A correlation in the repulsive lattice gas on the square lattice with axial second neighbours

The infinite square lattice with axial second neighbours has a site at each integer (x,y). Bonds join sites that differ by (1,0), (0,1) or (2,0). Each site holds n = 0 or 1 particles. The Boltzmann weight has a factor (2/3)^(nᵢnⱼ) for each bond and 10^nᵢ for each site. Bound ⟨nᵢnⱼ⟩ on sites (0,0) and (2,0), averaged over the lattice's symmetries, in any periodic Gibbs state.

Bounds are rounded outwards (lower ones down, upper ones up), and the gaps between them come from the printed numbers.

Averaging over lattice symmetries keeps a state Gibbs. In a Gibbs state any finite set of free sites has Boltzmann probabilities given its boundary (the Dobrushin–Lanford–Ruelle equations), but the boundary's distribution is unknown. So any quantity's average lies between its least and greatest conditional mean, and terms that average to zero by symmetry may be added to it first. The tables give these conditional means, with one boundary state for each distinct row of means, and in each ⟨X⟩ is the wanted average.

Let site 0 = (0,0) be free, with the boundary 1 = (1,0), 2 = (−1,0), 3 = (0,1), 4 = (0,−1), 5 = (2,0), 6 = (−2,0). Take X = (n₀n₅ + n₀n₆)/2, Y = n₀, V = (n₅ + n₆)/2 and W = (n₁ + n₂ + n₃ + n₄ + n₅ + n₆)/6. By symmetry ⟨Y⟩ = ⟨V⟩ and ⟨Y⟩ = ⟨W⟩.
boundary | odds 0:1 | X | Y | V | W | X + (56/55)(Y − V) − (9/13)(Y − W) | X + (11/16)(Y − V) − (11/23)(Y − W)
000000 | 1:10 | 0 | 10/11 | 0 | 0 | 0.296 | 0.190
000001 | 3:20 | 10/23 | 20/23 | 1/2 | 1/6 | 0.324 | 0.353
000011 | 9:40 | 40/49 | 40/49 | 1 | 1/3 | 0.295 | 0.4591
000100 | 3:20 | 0 | 20/23 | 0 | 1/6 | 0.399 | 0.262
000101 | 9:40 | 20/49 | 40/49 | 1/2 | 1/3 | 0.396 | 0.395
000111 | 27:80 | 80/107 | 80/107 | 1 | 1/2 | 0.319 | 0.456
001100 | 9:40 | 0 | 40/49 | 0 | 1/3 | 0.497 | 0.330
001101 | 27:80 | 40/107 | 80/107 | 1/2 | 1/2 | 0.455 | 0.426
001111 | 81:160 | 160/241 | 160/241 | 1 | 2/3 | 0.324 | 0.434
011100 | 27:80 | 0 | 80/107 | 0 | 1/2 | 0.590 | 0.396
011101 | 81:160 | 80/241 | 160/241 | 1/2 | 2/3 | 0.501 | 0.446
011111 | 243:320 | 320/563 | 320/563 | 1 | 5/6 | 0.312 | 0.398
111100 | 81:160 | 0 | 160/241 | 0 | 2/3 | 0.678 | 0.458
111101 | 243:320 | 160/563 | 320/563 | 1/2 | 5/6 | 0.537 | 0.458
111111 | 729:640 | 0.46749 | 0.46749 | 1 | 1 | 0.29396 | 0.356
X + (56/55)(Y − V) − (9/13)(Y − W) is least at 111111, so ⟨X⟩ ≥ 0.2939. X + (11/16)(Y − V) − (11/23)(Y − W) is greatest at 000011, so ⟨X⟩ ≤ 0.4591.

Using every such identity gives a linear program for the boundary states' probabilities. Each row below adds one set of free sites, which replaces any that it contains. Gaps are relative to |⟨nᵢnⱼ⟩|, which is 0.417 at the last row's midpoint.
region added | unknowns | ⟨nᵢnⱼ⟩ ≥ | ⟨nᵢnⱼ⟩ ≤ | gap | time
each single site | 30 | 0.351 | 0.456 | 25% | 0.01 s
(0,0), (1,0) | 88 | 0.351 | 0.448 | 23% | 0.01 s
(0,0), (2,0) | 264 | 0.407 | 0.425 | 4.3% | 0.06 s
(0,0), (0,1) | 552 | 0.409 | 0.424 | 3.6% | 0.3 s
(0,0), (1,0), (2,0) | 600 | 0.410 | 0.424 | 3.4% | 0.3 s
(0,0), (1,0), (3,0) | 1,752 | 0.411 | 0.423 | 2.9% | 6 s
(0,0), (1,0), (2,0), (3,0) | 1,408 | 0.411 | 0.423 | 2.9% | 3 s

In row 3, the range is [0.241, 0.761] from one region and its own symmetries alone, [0.385, 0.430] with identities between single sites and [0.404, 0.425] with those between pairs. With the weight (2/3)^(nᵢnⱼ) changed to w^(nᵢnⱼ), row 3 gives [0.075, 0.167] at w = 1/3, [0.207, 0.264] at w = 1/2, [0.595, 0.599] at w = 4/5 and [0.695, 0.697] at w = 7/8.